Counting the levels of a sum of two powers

In the continuum in three dimensions, H = −∇² + V(r) (ħ = 1, mass ½), with V(r) = r^(3/2) − 4/√r. For E = 10, 7 and 4, limit the number N(ℓ) of levels below E with angular momentum ℓ, and the total Σ(2ℓ + 1)N(ℓ).

Limits and their constants are rounded outwards to the digits shown (lower ones down, upper ones up), before being turned into whole counts. The tables' limits and the percentages come from the printed numbers.

In t = ln r, N(ℓ) counts the levels of −d²/dt² − q below −λ², where λ = ℓ + ½ and q = r²(E − V). At E = 10, q = 4r^(3/2) + 10r² − r^(7/2), which peaks at r ≈ 3.5 and vanishes at 5.17. As q ≤ 68.5 ≤ 8.5², only ℓ ≤ 7 can count (Hardy). Each nodal interval needs its own share of ∫q₊^p dt, where q₊ = max(q, 0) (Bargmann for p = 1, otherwise Glaser–Martin–Grosse–Thirring):
∫q₊ dt ≈ 75.218, times 1/2, gives N ≤ 37.61/λ
∫q₊² dt ≈ 3434.0, times 3/16, gives N ≤ 643.9/λ³
∫q₊⁴ dt ≈ 1.1054×10⁷, times 945/8192, gives N ≤ 1276000/λ⁷
∫√q₊ dt ≈ 14.360, times 2/π, gives N ≤ 9.15, as V is monotonic (Calogero–Cohn)
Solvable wells in t, with y ∝ r^b, give both limits. Morse's c + A(2y − y²) has ⌈(√A − √(λ² − c))/|b| − ½⌉ levels. A negative count means none. Interval arithmetic proves:
(a) Aimed at ℓ = 0, y = (r/3.5)² allows q ≥ 68(2y − y²), so N ≥ ⌈3.623 − λ/2⌉.
(b) Aimed at ℓ = 0, y = (r/3.5)^(3/2) allows q ≤ 70(2y − y²), so N ≤ ⌈5.078 − 2λ/3⌉.
The table has the three integral limits that depend on λ, which are to be rounded down, and the lettered ones, which are to be rounded up. Then come the range that all the limits prove, Calogero and Cohn's included, and the true N from a validated node count.
ℓ | p=1 | p=2 | p=4 | (a) | (b) | proved | N
0 | 75.3 | 5160 | 164000000 | 3.37 | 4.75 | 4–5 | 4
1 | 25.1 | 191 | 74700 | 2.87 | 4.08 | 3–5 | 4
2 | 15.1 | 41.3 | 2100 | 2.37 | 3.42 | 3–4 | 3
3 | 10.8 | 15.1 | 199 | 1.87 | 2.75 | 2–3 | 3
4 | 8.36 | 7.07 | 34.2 | 1.37 | 2.08 | 2–3 | 2
5 | 6.84 | 3.88 | 8.39 | 0.87 | 1.42 | 1–2 | 2
6 | 5.79 | 2.35 | 2.61 | 0.37 | 0.75 | 1 | 1
7 | 5.02 | 1.53 | 0.96 | −0.13 | 0.08 | 0 | 0
The total, 105, is bracketed by 4 + 9 + 15 + 14 + 18 + 11 + 13 = 84 and 5 + 15 + 20 + 21 + 27 + 22 + 13 = 123. For ℓ ≤ 7, Bargmann alone allows 573, and all the integrals 266. Numerically, as λ rises from ½, N drops at λ ≈ 1.90, 3.72, 5.54 and 7.37. These have Σλ ≈ 18.53 and Σλ³ ≈ 628.7, which are 49% and 98% of their Lieb–Thirring limits, 37.61 and 643.9.

At E = 7, q = 4r^(3/2) + 7r² − r^(7/2), which peaks at r ≈ 2.9 and vanishes at 4.30. As q ≤ 37.1 ≤ 6.5², only ℓ ≤ 5 can count. The integrals are about 41.387, 1021.3, 963590 and 10.773, so N ≤ 20.70/λ, 191.5/λ³, 111200/λ⁷ and 6.86.
(a) Aimed at ℓ = 0, y = (r/2.9)² allows q ≥ 37(2y − y²), so N ≥ ⌈2.541 − λ/2⌉.
(b) Aimed at ℓ = 4, y = (r/2.9)^(3/2) allows q ≤ 0.13 + 37(2y − y²), so N ≤ ⌈3.556 − 2√(λ² − 0.13)/3⌉.
(c) Aimed at ℓ = 0, y = (r/2.8)^(3/2) allows q ≤ 38(2y − y²), so N ≤ ⌈3.610 − 2λ/3⌉.
ℓ | p=1 | p=2 | p=4 | (a) | (b) | (c) | proved | N
0 | 41.4 | 1540 | 14300000 | 2.29 | 3.33 | 3.28 | 3–4 | 3
1 | 13.8 | 56.8 | 6510 | 1.79 | 2.59 | 2.61 | 2–3 | 3
2 | 8.28 | 12.3 | 183 | 1.29 | 1.91 | 1.95 | 2 | 2
3 | 5.92 | 4.47 | 17.3 | 0.79 | 1.24 | 1.28 | 1–2 | 1
4 | 4.60 | 2.11 | 2.98 | 0.29 | 0.57 | 0.61 | 1 | 1
5 | 3.77 | 1.16 | 0.74 | −0.21 | −0.10 | −0.05 | 0 | 0
The total, 38, is bracketed by 3 + 6 + 10 + 7 + 9 = 35 and 4 + 9 + 10 + 14 + 9 = 46.

At E = 4, q = 4r^(3/2) + 4r² − r^(7/2), which peaks at r ≈ 2.3 and vanishes at 3.37. As q ≤ 16.67 ≤ 4.5², only ℓ ≤ 3 can count. The integrals are about 19.137, 211.53, 40218 and 7.4603, so N ≤ 9.569/λ, 39.67/λ³, 4640/λ⁷ and 4.75.
(a) Aimed at ℓ = 0, y = (r/2.3)² allows q ≥ 16(2y − y²), so N ≥ ⌈1.500 − λ/2⌉.
(b) Aimed at ℓ = 0, y = (r/2.2)^(3/2) allows q ≤ 17(2y − y²), so N ≤ ⌈2.249 − 2λ/3⌉.
ℓ | p=1 | p=2 | p=4 | (a) | (b) | proved | N
0 | 19.2 | 318 | 594000 | 1.25 | 1.92 | 2 | 2
1 | 6.38 | 11.8 | 272 | 0.75 | 1.25 | 1–2 | 1
2 | 3.83 | 2.54 | 7.61 | 0.25 | 0.59 | 1 | 1
3 | 2.74 | 0.93 | 0.73 | −0.25 | −0.08 | 0 | 0
The total, 10, is bracketed by 2 + 3 + 5 = 10 and 2 + 6 + 5 = 13.